Magnetization steps of spins 1 on a polyhedron of 4 triangles, 4 quadrilaterals and 4 pentagons

All 14 sites have spin s = 1. H = Σ J Sᵢ·Sⱼ over 24 bonds:
J = 1 on the path 1–2–…–14, 1–3, 1–10, 2–9, 3–5, 4–11, 6–9, 6–11, 7–14, 8–14, 10–13, 12–14
Bound the lowest energy E(S) of each total spin. With M the total Sᶻ, which M are provably the ground state's in H − hM?

Bounds on E(S) are rounded outwards (lower ones down, upper ones up), and the largest ε is rounded up. Gaps, steps and percentages come from the printed numbers.

The polarized state has E(14) = 24×1 = 24. A magnon Σ uᵢS⁻ᵢ lowers this by ε if εuᵢ = Σⱼ J sⱼ(uᵢ − uⱼ). Here Σⱼ J sⱼ is 3 on {1,2,4,5,7,8,12,13} and 4 on {3,6,9,10,11,14}, which leads to ε(ε − 4)(ε² − 6ε + 4)(ε² − 8ε + 14)(ε² − 10ε + 22)(ε³ − 10ε² + 30ε − 26)² = 0. The largest ε is the top root of ε² − 10ε + 22, just under 6.7321. With each spin split into 2s spins 1/2, magnons are bosons whose hard cores and SᶻSᶻ repulsion (J > 0) only raise the energy, so E(14 − k) ≥ 24 − 6.7321k, and ε is the saturation field.

For S = 12, split H − 6M into solvable pieces, whose minima add up to a lower bound. S(A) sums the spins on the sites A, and a ⊗ b → c gives the sizes of two spins and of their sum. M′ is a piece's own M:
  S₆·S(5,7) − 3M′ is least at 1 ⊗ 2 → 2: −1 − 3×2 = −7; likewise S₉·S(2,8), S₁₀·S(1,13) and S₁₁·S(4,12)
  0.5 S(1,2,3)² − 3M′ is least at spin 2: 0.5×6 − 3×2 = −3; likewise S(3,4,5)², S(7,8,14)² and S(12,13,14)²
  S(6,10)·S(9,11) − 3M′ is least at 2 ⊗ 2 → 2: −3 − 3×2 = −9
The pieces' fields total 2×3 = 6 on every site. Subtract the squares' s(s+1) terms, 12. The sum is −4×7 − 4×3 − 9 − 12 = −61, so at M = S, E(S) ≥ −61 + 6S.

A moment bound minimizes ⟨H⟩ requiring only ⟨O†O⟩ ≥ 0 for spin polynomials O of a given degree, and that S² acts as S(S+1) in the moments used. From degree 2 it also uses two facts about a sector's lowest state: ⟨[H, Sᵢ·Sⱼ×Sₖ]⟩ = 0, and ⟨[O, [H, O]]⟩ ≥ 0 for O = Σ c Sᵢ·Sⱼ. At S = 12 the sizes are 16 (<0.1 s) and 584 (1 s) moments. Certified bounds on E(S), with the pieces retuned for each S:
S | multiplets | magnons ≥ | pieces ≥ | degree 1 ≥ | degree 2 ≥ | trial ≤
13 | 13 | 17.267 | 17.000 | 1.843 | 17.106 | 17.268
12 | 91 | 10.535 | 11.000 | −3.615 | 10.983 | 11.292
11 | 441 | 3.803 | 5.000 | −8.653 | 5.477 | 6.000
10 | 1638 | −2.929 | −1.000 | −13.271 | 0.474 | 1.271
9 | 4914 | −9.661 | −7.000 | −17.469 | −4.071 | −3.287
8 | 12,285 | −16.393 | −11.000 | −21.248 | −8.172 | −7.315
7 | 26,091 | −23.125 | −15.000 | −24.606 | −11.828 | −10.905
6 | 47,619 | −29.857 | −19.000 | −27.545 | −15.028 | −14.317
5 | 75,075 | −36.589 | −23.000 | −29.992 | −17.729 | −17.073
4 | 102,102 | −43.321 | −25.000 | −31.903 | −19.876 | −19.201
3 | 118,482 | −50.054 | −26.800 | −33.326 | −21.487 | −20.802
2 | 113,841 | −56.786 | −28.000 | −34.298 | −22.616 | −21.953
1 | 83,097 | −63.518 | −28.000 | −34.843 | −23.290 | −22.690
0 | 30,537 | −70.250 | −28.000 | −34.895 | −23.533 | −23.051

Relative to the spectrum's width, about 24 + 23.051 = 47.051, the worst gaps to the trial energies are 100% for magnons (at S = 0), 13% for pieces (at S = 2), 33% for degree 1 (at S = 13) and 2.0% for degree 2 (at S = 7).

M = S is lowest wherever its trial energy − hS is below the lower bound − hS′ of every other spin S′. That proves these steps below saturation:
  M = 12 between h = 11.292 − 5.477 = 5.815 and 17.267 − 11.292 = 5.975
  M = 13 between h = 17.268 − 11 = 6.268 and 24 − 17.268 = 6.732
The widest of these, at 13/14 of the full M, spans 6.9% of the saturation field. The table leaves M = 0, 1, 2, 3, 4, 5, 6, 7, 8, 9, 10 and 11 undecided.